Ground state of 16 particles with the Yukawa repulsion exp(−r)/r on a sphere under gravity

16 identical classical particles lie on the sphere ρ² + z² = 1, each with the energy U = 10(1 + z) (ρ is the distance from the z axis). Each of the 120 pairs adds v = exp(−r)/r, with r the straight-line distance. Enclose the lowest energy E₀ over all configurations.

Bounds are rounded outwards (lower ones down, upper ones up). Gaps come from the printed bounds.

The tangent in r² at r = 1.46 gives v ≥ 0.35471 − 0.091787r² (rounded outwards). All points lie in a ball of squared radius 1, so Σ_pairs r² ≤ 256, while U ≥ 0, and E₀ ≥ 19.0.

The best of 600 numerical descents (point group C3v), with its particles grouped by place on the meridian, and with distances and energies from the unrounded positions:
particles | ρ | z | azimuths φ (°) | nearest r | ΣU | Σv within
9 | 0.84 to 0.86 | −0.54 to −0.51 | 0 40 80 120 160 200 240 280 320 | 0.51 to 0.54 | 42.21 | 13.89
6 | 0.48 to 0.5 | −0.87 | 0 60 120 180 240 300 | 0.491 | 7.72 | 11.65
1 | 0 | −1 | – | 0.5 | 0 | 0
Pairs between rows add 26.65 (1 with 2), 3.53 (1 with 3), 7.13 (2 with 3). The total, verified and rounded up, gives E₀ ≤ 112.78.

Let K(x, x′) = Σ_m K_m(s, s′) cos m(φ − φ′), s being the place on the meridian. If each K_m is a positive semidefinite form in a few functions of s, then Σ_ij K, with i = j included, is a sum of squares. Subtracting it and sharing the one-body terms among the pairs gives E₀ ≥ 120 min [v − 2K(x, x′) + W(x) + W(x′)] with W = [U − K(x, x)]/15. With functions adapted to the trial configuration above, a semidefinite program picks K at sampled positions, and the minimum is then bounded rigorously on small cells that cover all positions. Its dual, the relaxed optimum, is a pair distribution that no configuration need have. The table gives its (uncertified) particle count and mean z in zones cut midway between the rows above. Gaps are relative to 16a|v′(a)| = 28.3, with a = 0.513 the median nearest distance.
functions for m = 0, 1, … | relaxed optimum | lower bound | gap | seconds
4 2 1 | 10.1 at −0.61, 3.63 at −0.89, 2.27 at −1 | 99.2 | 48% | 6.3
5 4 2 1 | 8.13 at −0.55, 7.71 at −0.88, 0.16 at −0.98 | 106.19 | 23% | 5.6
8 5 4 4 2 1 | 7.81 at −0.52, 7.64 at −0.85, 0.55 at −0.99 | 111.20 | 5.6% | 7.6
10 8 7 6 5 4 2 2 | 8.61 at −0.53, 6.34 at −0.86, 1.05 at −1 | 112.58 | 0.71% | 13
13 11 10 9 8 7 6 5 4 3 2 | 8.9 at −0.53, 6.1 at −0.87, 1 at −1 | 112.65 | 0.46% | 26

A harmonic costs nothing on a thin ring where its own sum vanishes. On the trial's largest row, the unrounded angles give Σ_ij cos m(φ − φ′) = 0, 0, 0.02, 0, 0, 0.06, 0, 0, 80.72, 0 for m = 1 to 10. Most of the best kernel's gap of 0.13 is lost in passing from sampled positions to whole cells.

The number n of particles with z > cos(3π/4) ≈ −0.707 is 9 in the trial and 8.9 in the best kernel's relaxed optimum. Once n is fixed, pairs with two, one or no particles there can have separate minima. For n = 9 a new kernel gives 36 × 0.94098 + 63 × 0.93902 + 21 × 0.93517 ≥ 112.67. One more kernel is made for n = 0 to 8 together and one for n = 10 to 16 together (70 s in all), and each n takes the best bound from any kernel, the earlier ones included:
n | E, at least
0 to 6 | 112.88
7 | 112.80
8 | 112.73
9 | 112.67
10 | 112.71
11 | 112.85
12 to 16 | 113.00
Bounds above 112.78 rule out all but n = 8 to 10 for a ground state. In all, 112.67 ≤ E₀ ≤ 112.78, a gap of 0.39% against the tangent's 331%.